A local energy with a node for a Morse-like well

(a) A particle on the line has H = −d²/dx² + V with V = 9e^(−4x) + (1/4)e^(−2x) − 10e^(−x) (ħ²/2m = 1). E₀ < E₁ < … are its levels. Bound the excited level E₁.
(b) As in (a), with V = 9e^(−4x) + e^(−2x) − 10e^(−x).

Bounds are rounded outwards (lower ones down, upper ones up). Gaps and percentages come from the rounded numbers as printed.

(a) Put y = e^(−x) > 0, so that y′ = −y and V = 9y⁴ + y²/4 − 10y.

Let ξ = P exp(−∫W dx) have one node. States that vanish at ξ's node form a subspace of codimension one, on which Barta's argument works on each side, so E₁ ≥ inf U with U = Hξ/ξ = V + W′ − W² + (2WP′ − P″)/P. W is chosen to cancel the pole, and primes mean d/dx.

Take P = y − 5/12 and W = −72y²/25. Then
  2WP′ − P″ = 144y³/25 − y = (144y²/25 + 12y/5)(y − 5/12)
  V + W′ − W² = 441y⁴/625 + 601y²/100 − 10y
  U = 441y⁴/625 + 1177y²/100 − 38y/5
  U + 5/4 = 441y⁴/625 + 1177y²/100 − 38y/5 + 5/4 = (1444/125)(y − 25/76)² + 441y⁴/625 + 109y²/500 ≥ 0
so E₁ ≥ −5/4 = −1.25.

Take P = y − 1/3 and W = 13/18 − 11y/3. Then
  2WP′ − P″ = 22y²/3 − 22y/9 = (22y/3)(y − 1/3)
  V + W′ − W² = 9y⁴ − 475y²/36 − 28y/27 − 169/324
  U = 9y⁴ − 475y²/36 + 170y/27 − 169/324
  U + 169/324 = 9y⁴ − 475y²/36 + 170y/27 = 9y²(y − 2/3)² + 12y(y − 619/864)² + 8519y/62208 ≥ 0
so E₁ ≥ −169/324 > −0.522.

Take P = y − 3/10 and W = −2y² − 9y/4 + 71/200. Then
  2WP′ − P″ = 4y³ + 9y²/2 − 171y/100 = (4y² + 57y/10)(y − 3/10)
  V + W′ − W² = 5y⁴ − 9y³ + 243y²/400 − 2461y/400 − 5041/40000
  U = 5y⁴ − 9y³ + 1843y²/400 − 181y/400 − 5041/40000
  U + 7/50 = 5(y² − 9y/10 + 1/20)² + (23/400)(y − 1/46)² + 333/230000 ≥ 0
so E₁ ≥ −7/50 = −0.14.

Upper bound. The eigenvalues of H on any two-dimensional subspace, its Ritz values, lie above E₀ and E₁ in turn. Take φ = √y·e^(−4y) and the orthogonal χ = (y − 1/8)φ. Matrix elements are taken as (g, Hh) = ∫(g′h′ + Vgh). Averaging over the normalized φ², ⟨yⁿ⁺¹⟩/⟨yⁿ⟩ = (n + 1)/8, so ⟨y⟩ = 1/8, ⟨y²⟩ = 1/32, ⟨y³⟩ = 3/256, ⟨y⁴⟩ = 3/512, ⟨y⁵⟩ = 15/4096 and ⟨y⁶⟩ = 45/16384. Then
  (φ, Hφ) = ⟨9y⁴ + 65y²/4 − 14y + 1/4⟩ = 27/512 + 65/128 − 7/4 + 1/4 = −481/512
  (φ, Hχ) = ⟨9y⁵ − 9y⁴/8 + 65y³/4 − 641y²/32 + 5y/2 − 1/32⟩ = 135/4096 − 27/4096 + 195/1024 − 641/1024 + 5/16 − 1/32 = −131/1024
  (χ, Hχ) = ⟨9y⁶ − 9y⁵/4 + 1049y⁴/64 − 417y³/16 + 1793y²/256 − 13y/32 + 1/256⟩ = 405/16384 − 135/16384 + 3147/32768 − 1251/4096 + 1793/8192 − 13/256 + 1/256 = −685/32768
  ‖χ‖² = ⟨y² − y/4 + 1/64⟩ = 1/32 − 1/32 + 1/64 = 1/64
The Ritz values solve (E + 481/512)(E + 685/512) = 17161/16384, so E₀ ≤ −583/512 − √((51/256)² + 17161/16384) < −2.181 and E₁ ≤ −583/512 + √((51/256)² + 17161/16384) < −0.096.

So −0.140 ≤ E₁ ≤ −0.096, a gap of 2.1% of the spacing E₁ − E₀ (2.14). Numerically (uncertified) E₁ ≈ −0.1216. On the same scale the lower bounds −1.250, −0.522 and −0.140 miss it by 53%, 19% and 0.86%, and the upper by 1.2%.

(b) Put y = e^(−x) > 0, so that y′ = −y and V = 9y⁴ + y² − 10y.

Take P = y − 5/12 and W = −72y²/25. Then
  2WP′ − P″ = 144y³/25 − y = (144y²/25 + 12y/5)(y − 5/12)
  V + W′ − W² = 441y⁴/625 + 169y²/25 − 10y
  U = 441y⁴/625 + 313y²/25 − 38y/5
  U + 7/6 = 441y⁴/625 + 313y²/25 − 38y/5 + 7/6 = (2166/175)(y − 35/114)² + 441y⁴/625 + y²/7 ≥ 0
so E₁ ≥ −7/6 > −1.167.

Take P = y − 1/3 and W = 2/3 − 7y/2. Then
  2WP′ − P″ = 7y² − 7y/3 = 7y(y − 1/3)
  V + W′ − W² = 9y⁴ − 45y²/4 − 11y/6 − 4/9
  U = 9y⁴ − 45y²/4 + 31y/6 − 4/9
  U + 4/9 = 9y⁴ − 45y²/4 + 31y/6 = y(y − 2/3)²(9y + 93/8) + 3y³/8 + y²/4 ≥ 0
so E₁ ≥ −4/9 > −0.445.

Upper bound. Take φ = √y·e^(−4y) and the orthogonal χ = (y − 1/8)φ. Averaging over the normalized φ², ⟨yⁿ⁺¹⟩/⟨yⁿ⟩ = (n + 1)/8, so ⟨y⟩ = 1/8, ⟨y²⟩ = 1/32, ⟨y³⟩ = 3/256, ⟨y⁴⟩ = 3/512, ⟨y⁵⟩ = 15/4096 and ⟨y⁶⟩ = 45/16384. Then
  (φ, Hφ) = ⟨9y⁴ + 17y² − 14y + 1/4⟩ = 27/512 + 17/32 − 7/4 + 1/4 = −469/512
  (φ, Hχ) = ⟨9y⁵ − 9y⁴/8 + 17y³ − 161y²/8 + 5y/2 − 1/32⟩ = 135/4096 − 27/4096 + 51/256 − 161/256 + 5/16 − 1/32 = −125/1024
  (χ, Hχ) = ⟨9y⁶ − 9y⁵/4 + 1097y⁴/64 − 105y³/4 + 449y²/64 − 13y/32 + 1/256⟩ = 405/16384 − 135/16384 + 3291/32768 − 315/1024 + 449/2048 − 13/256 + 1/256 = −601/32768
  ‖χ‖² = ⟨y² − y/4 + 1/64⟩ = 1/32 − 1/32 + 1/64 = 1/64
The Ritz values solve (E + 469/512)(E + 601/512) = 15625/16384, so E₀ ≤ −535/512 − √((33/256)² + 15625/16384) < −2.029 and E₁ ≤ −535/512 + √((33/256)² + 15625/16384) < −0.059.

So −0.445 ≤ E₁ ≤ −0.059, a gap of 19% of the spacing E₁ − E₀ (2.00). Numerically (uncertified) E₁ ≈ −0.0932. On the same scale the lower bounds −1.167 and −0.445 miss it by 54% and 18%, and the upper by 1.7%.